Partition function of an Ising spin glass on a 3×4 torus

Spins σ = ±1 on sites a to l have H = −ΣJσσ′ over 24 bonds.
J = 1: ab, ai, bf, cd, dl, eh, ei, gh, gk, il
J = −1: ad, ae, bc, bj, cg, ck, dh, ef, fg, fj, hl, ij, jk, kl
Bound ln Z at kT = 1.

Bounds are rounded outwards (lower ones down, upper ones up), and the gaps between them come from the printed numbers.

As a trial state, keep only the tree ab, ai, bf, bj, cd, cg, ck, dh, dl, ef, jk. Correlations multiply along it, with t = tanh(1) = 0.7616, so the other bonds' J⟨σσ⟩ are: ad via bjkc, t⁵; ae via bf, t³; bc via jk, t³; eh via fbjkcd, −t⁷; ei via fba, −t⁴; fg via bjkc, −t⁵; fj via b, t²; gh via cd, t³; gk via c, t²; hl via d, t²; ij via ab, t³; il via abjkcd, −t⁷; kl via cd, t³. Gibbs–Bogoliubov adds (3t² + 5t³ − t⁴ − 2t⁷)/T to 12 ln 2 + 11 ln cosh(1), so ln Z ≥ 16.404. Retuning the tree's correlations gives 17.886, with ck moving most, to −0.996.

If a random tree contains each bond with probability ρ, then H is the mean of tree models with couplings J/ρ, and convexity bounds ln Z from above. With the three trees
ab, ai, bc, cd, ck, dh, ei, fg, gk, hl, ij
ad, ae, bj, cd, cg, fg, fj, gh, hl, ij, kl
ai, bf, cg, dl, ef, eh, ei, gh, il, jk, kl
equally likely, ln Z ≤ 12 ln 2 + 5 ln cosh(3) + 6 ln cosh(3/2) ≤ 24.998. Over all 367,500 spanning trees, ρ is the effective resistance: 46/105 on ae, ai, bf, bj, cg, ck, dh, dl, ei, fj, gk, hl; 67/140 on ab, ad, bc, cd, ef, eh, fg, gh, ij, il, jk, kl. That gives 24.835.

Any n sites can hold Σρ ≤ n − 1, and within that limit the best ρ evens out |J|/ρ. The densest part is the whole graph, with Σ|J| = 24 for eleven tree bonds. So ln Z ≤ 12 ln 2 + 11 ln cosh(24/11) ≤ 24.833, whatever the signs.

Splitting Z by the relative signs of some spins merges them into one, which feels the sum of their fields. Each line bounds one branch's ln Z with its own best ρ, after any constant ΣJσσ′/T among the merged spins.
a = h: field b − 2d + g + i − l; 11 ln 2 + 9 ln cosh(20/9) + ln cosh(2) ≤ 22.8164
a = −h: field b − 2e − g + i + l; 11 ln 2 + 9 ln cosh(20/9) + ln cosh(2) ≤ 22.8164
a = h = i: field b − 2d + e + g − j; 1 + 10 ln 2 + 7 ln cosh(15/7) + 2 ln cosh(2) ≤ 20.826
a = h = −i: field b − 2d − e + g + j − 2l; −1 + 10 ln 2 + 2 ln cosh(5/2) + 6 ln cosh(7/3) + ln cosh(2) ≤ 20.781
a = −h = i: field b − e − g − j + 2l; 1 + 10 ln 2 + 7 ln cosh(15/7) + 2 ln cosh(2) ≤ 20.826
a = −h = −i: field b − 3e − g + j; −1 + 10 ln 2 + ln cosh(3) + 6 ln cosh(13/6) + 2 ln cosh(3/2) ≤ 18.872
a = h = i = f: field 2b − 2d − 2j; 1 + 9 ln 2 + 2 ln cosh(5/2) + 5 ln cosh(2) ≤ 17.4905
a = h = i = −f: field −2d + 2e + 2g; 1 + 9 ln 2 + 6 ln cosh(2) + 2 ln cosh(3/2) ≤ 16.8993
a = h = −i = f: field 2b − 2d − 2e − 2l; −1 + 9 ln 2 + 2 ln cosh(5/2) + 6 ln cosh(2) ≤ 16.8155
a = h = −i = −f: field −2d + 2g + 2j − 2l; −1 + 9 ln 2 + 6 ln cosh(5/2) + ln cosh(2) ≤ 17.4448
a = −h = i = f: field 2b − 2e − 2g − 2j + 2l; 1 + 9 ln 2 + 6 ln cosh(5/2) + 2 ln cosh(2) ≤ 20.7698
a = −h = i = −f: field 2l; 1 + 9 ln 2 + ln cosh(2) + 6 ln cosh(3/2) ≤ 13.6960
a = −h = −i = f: field 2b − 4e − 2g; −1 + 9 ln 2 + ln cosh(4) + 5 ln cosh(2) + 2 ln cosh(3/2) ≤ 16.8815
a = −h = −i = −f: field −2e + 2j; −1 + 9 ln 2 + 2 ln cosh(2) + 6 ln cosh(3/2) ≤ 13.0210
The table sums Z over these branches and those of further splits, giving each its own retuned tree for the lower bound. The spins are picked greedily for the upper bound, in an untimed search. Gaps are relative to ln Z − 12 ln 2, which by enumeration is 10.131.
spins merged | ln Z ≥ | ln Z ≤ | gap | time
ah | 18.034 | 23.510 | 54% | 0.1 s
ahi | 18.246 | 21.957 | 37% | 0.2 s
ahif | 18.408 | 20.897 | 25% | 0.3 s
ahifk | 18.424 | 19.453 | 10% | 0.6 s
ahifkc | 18.431 | 18.577 | 1.4% | 0.8 s
ahifkcb | 18.444 | 18.508 | 0.63% | 1 s
ahifkcbd | 18.449 | 18.450 | 0.0099% | 0.2 s

Of four rings of 3 bonds, aei is frustrated; of 15 rings of 4 bonds, adhe, adli, bcgf, efji, ehli, fgkj and ijkl are frustrated. Enumeration gives the levels −16 (×10), −12 (×80), −8 (×328), −4 (×952), … and ln Z = 18.449. Bethe's choice ρ = 1 gives 18.729, which the bounds already show to be too high. At other temperatures, without branching, ln Z is bounded as follows.
T | tree ≥ | exact | reweighted ≤
4 | 8.74 | 9.09 | 9.88
2 | 10.77 | 11.39 | 13.87
1/2 | 33.50 | 34.31 | 48.70
1/4 | 65.38 | 66.30 | 96.70